Exactly solvable pieces for the spin-3/2 Heisenberg model on the pendant-spin square-kagome lattice, J = (3/4, 1, 1/3, 1)

Spins 3/2 sit on the infinite square-kagome lattice with one extra site hanging from every site. Its 2D cell has twelve sites (A1, A2, B1 to B4, C1, C2, D1 to D4), and B3(0,−1) is B3 shifted by (0,−1) cells. Each cell's 18 bonds form four symmetry classes:
class 1, J₁ = 3/4: A1–B1, A1–B2, A1–B3(0,−1), A1–B4(0,−1), A2–B1(−1,0), A2–B2, A2–B3(−1,0), A2–B4 (making a connected net)
class 2, J₂ = 1: B1–B2, B1–B3, B2–B4, B3–B4 (making squares)
class 3, J₃ = 1/3: A1–C2, A2–C1 (to the pendant sites, making dimers)
class 4, J₄ = 1: B1–D1, B2–D3, B3–D4, B4–D2 (to the pendant sites, making dimers)
H = Σ J Sᵢ·Sⱼ counts each bond once, with ħ = 1. Bound the ground-state energy per site, e.

Decimal bounds are rounded outwards (lower ones down, upper ones up). Gaps and percentages come from the printed numbers.

Let cₖ be the mean of ⟨S·S⟩ over class k. The classes have 2/3, 1/3, 1/6 and 1/3 bonds per site, so e = (1/2)c₁ + (1/3)c₂ + (1/18)c₃ + (1/3)c₄. An operator inequality on a small piece, averaged over its symmetry copies, constrains c₁, c₂, c₃ and c₄ in any state. Minimizing e under such constraints gives a lower bound. A piece's sites are numbered as listed, and a sum of spins shares its letter with its quantum number.

Single bonds allow −15/4 ≤ c₁, c₂, c₃, c₄ ≤ 9/4, so e ≥ −55/12, with the optimum c = (−15/4, −15/4, −15/4, −15/4).

Stars.
(a) On the three-arm star {B1, A1, D1, A2(1,0)}, K = S₂+S₃+S₄ and T = S₁+K give S₁·K = (1/2)T(T+1) − (1/2)K(K+1) − 15/8, with minimum −33/4 at (K, T) = (9/2, 3) (next −27/4 at (7/2, 2), then −21/4 at (5/2, 1)). Its bonds 1–2, 1–4 (class 1) and 1–3 (class 4) give 2c₁ + c₄ ≥ −33/4, which the last optimum's −45/4 violates.
(b) The three-arm star {B1, B2, B3, D1} has the levels of (a). Its bonds 1–2, 1–3 (class 2) and 1–4 (class 4) give 2c₂ + c₄ ≥ −33/4, which the last optimum's −45/4 violates.
(c) On the four-arm star {A1, B1, B2, C2, B3(0,−1)}, K = S₂+S₃+S₄+S₅ and T = S₁+K give S₁·K = (1/2)T(T+1) − (1/2)K(K+1) − 15/8, with minimum −21/2 at (K, T) = (6, 9/2) (next −9 at (5, 7/2), then −15/2 at (4, 5/2)). Its bonds 1–2, 1–3, 1–5 (class 1) and 1–4 (class 3) give 3c₁ + c₃ ≥ −21/2, which the last optimum's −15 violates.
By (a), (b) and (c), e = (1/6)(2c₁ + c₄) + (1/6)(2c₂ + c₄) + (1/18)(3c₁ + c₃) ≥ −11/8 − 11/8 − 7/12 = −10/3, now at c = (−9/4, −9/4, −15/4, −15/4).

Simplices.
(d) On the triangle {A1, B1, B2}, T = S₁+S₂+S₃ gives S₁·S₂ + S₁·S₃ + S₂·S₃ = (1/2)T(T+1) − 45/8, with minimum −21/4 at T = 1/2 (next −15/4 at 3/2, then −5/4 at 5/2). Its bonds 1–2, 1–3 (class 1) and 2–3 (class 2) give 2c₁ + c₂ ≥ −21/4, which the last optimum's −27/4 violates.
By c₃ ≥ −15/4, c₄ ≥ −15/4, (b) and (d), e = (1/18)c₃ + (7/24)c₄ + (1/24)(2c₂ + c₄) + (1/4)(2c₁ + c₂) ≥ −5/24 − 35/32 − 11/32 − 21/16 = −71/24, now at c = (−3/2, −9/4, −15/4, −15/4).

Complete multipartite pieces gain nothing, as c = (−3/2, −9/4, −15/4, −15/4) still satisfies the one inequality kept for these pieces: 4c₂ ≥ −12, from equal weights on the square {B1, B4, B2, B3} (opposite corners first).

Pieces with weighted inner bonds.
(e) On the tailed triangle {B1, D1, A1, B2}, K = S₃+S₄, L = S₂+K and T = S₁+L give 2S₁·L + S₃·S₄ = T(T+1) − L(L+1) + (1/2)K(K+1) − 15/2, with minimum −57/4 at (K, L, T) = (2, 7/2, 2) and (3, 9/2, 3) (next −53/4 at (1, 5/2, 1)). Its bonds 1–3, 3–4 (class 1), 1–4 (class 2) and 1–2 (class 4), counted with their weights, give 3c₁ + 2c₂ + 2c₄ ≥ −57/4, which the last optimum's −33/2 violates.
By c₃ ≥ −15/4 and (e), e = (1/18)c₃ + (1/6)(3c₁ + 2c₂ + 2c₄) ≥ −5/24 − 19/8 = −31/12, now at c = (−3/4, −9/4, −15/4, −15/4).

Trial states give upper bounds.
Point the spins in a plane, with A1 at 0°, A2 at 0°, B1 at 105°, B2 at 240°, B3 at 240°, B4 at 105°, C1 at 180°, C2 at 180°, D1 at 285°, D2 at 285°, D3 at 60°, D4 at 60° in every cell. Then c₁ = (9/8)cos 105° + (9/8)cos 120°, c₂ = (9/4)cos 135°, c₃ = (9/4)cos 180° and c₄ = (9/4)cos 180°, so e ≤ −1.8321.
Put B2, B3, C1, C2, D1 and D2 down and A1, A2, B1, B4, D3 and D4 up in every cell. Then 4 of 8, 4 of 4, 2 of 2 and 4 of 4 bonds are antiparallel, so c = (0, −9/4, −9/4, −9/4) and e ≤ −13/8 = −1.625.
On each antiparallel bond, with i up and j down, now apply exp(−2iθ SˣᵢSʸⱼ), and write s = sin θ, u = cos θ. These gates commute, and a partner of spin S shortens a site's mean spin by u^(2S). Summing 2S over a site's partners gives m = 9 (A1, A2, B1, B4), 15 (B2, B3) and 3 (C1, C2, D1, D2, D3, D4). With g = uᵐ⁻¹, a gated bond's ⟨S·S⟩ is multiplied by gᵢgⱼ + s(gᵢ + gⱼ), and any other's by u^(2S) for each partner that its ends don't share:
  c₁ = (9/8)u¹² − (9/8)u²² − (9/8)su⁸ − (9/8)su¹⁴
  c₂ = −(9/4)u²² − (9/4)su⁸ − (9/4)su¹⁴
  c₃ = −(9/4)u¹⁰ − (9/4)su² − (9/4)su⁸
  c₄ = −(9/8)u¹⁰ − (9/8)u¹⁶ − (9/4)su² − (9/8)su⁸ − (9/8)su¹⁴
At s = 0.12, c ≈ (−0.1772, −2.4169, −2.6135, −2.5635) and e ≤ −1.8939.
Or isolate the bonds {A1, C2} and {A2, C1} and the bonds {B1, D1}, {B2, D3}, {B3, D4} and {B4, D2}, repeated in every cell. Rotation-averaged ground states make all other bonds vanish. So e ≤ (−2 × 5/4 − 4 × 15/4)/12 = −35/24 < −1.4583.

Each row keeps the pieces above it, except in the last column. Gaps run from the exact fractions above to the −1.8939 of the gated state, relative to its magnitude.
pieces added | inequalities kept for these pieces (the strongest for each left side) | e ≥ | gap | e ≥ from these and single bonds
single bonds | 8 | −4.5834 | 142% | −4.5834
stars | 17 | −3.3334 | 76% | −3.3334
simplices | 1 | −2.9584 | 56% | −3.0834
complete multipartite pieces | 1 | −2.9584 | 56% | −4.3334
pieces with weighted inner bonds | 66 | −2.5834 | 36% | −2.5834
The last column also rests on:
  for simplices, e = (1/12)c₂ + (1/18)c₃ + (1/3)c₄ + (1/4)(2c₁ + c₂) ≥ −5/16 − 5/24 − 5/4 − 21/16 = −37/12
  for complete multipartite pieces, e = (1/2)c₁ + (1/18)c₃ + (1/3)c₄ + (1/12)(4c₂) ≥ −15/8 − 5/24 − 5/4 − 1 = −13/3
Of the inequalities kept in all rows together, 79 aren't printed above, as no bound in the table needs them.

So −2.5834 ≤ e ≤ −1.8939. The gated state leaves slack 1.1365 in c₃ ≥ −15/4 and 3.7576 in (e). Multiplied by 1/18 and 1/6, that is 9% and 91% of the gap of 0.6895. With e ≤ −1.8939, single bonds and the lettered inequalities force −3.190 ≤ c₁ ≤ 0.629; c₂ ≤ 2.069; c₄ ≤ −0.181.

Varying J₄ alone also uses:
  6c₁ + 4c₂ ≥ −33/2, from weights 2 (1–2, 1–3, 1–4, 1–5) and 1 (2–3, 4–5) on the bow tie {B1, A1, B2, B3, A2(1,0)}
  14c₁ + 8c₂ ≥ −69/2, from weights 4 (1–2, 1–3, 1–4, 1–5) and 3 (2–3, 4–5) on the bow tie {B1, A1, B2, B3, A2(1,0)}
  8c₁ + 6c₂ + 2c₃ ≥ −30, from weights 3 (3–4, 5–6) and 2 (1–2, 1–3, 1–4, 1–5, 1–6) on the 6-site piece {A1, C2, B1, B2, B3(0,−1), B4(0,−1)}
  14c₁ + 8c₂ + 4c₄ ≥ −87/2, from weights 4 (1–2, 1–3, 1–4, 1–5, 1–6) and 3 (3–4, 5–6) on the 6-site piece {B1, D1, A1, B2, B3, A2(1,0)}
The bound is then a broken line:
J₄ | optimal c | e ≥
0 to 1/4 | (−3/4, −3, −3, −9/4) | −37/24 − (3/4)J₄
1/4 to 1/2 | (−3/4, −11/4, −15/4, −11/4) | −3/2 − (11/12)J₄
1/2 to 2 | (−3/4, −9/4, −15/4, −15/4) | −4/3 − (5/4)J₄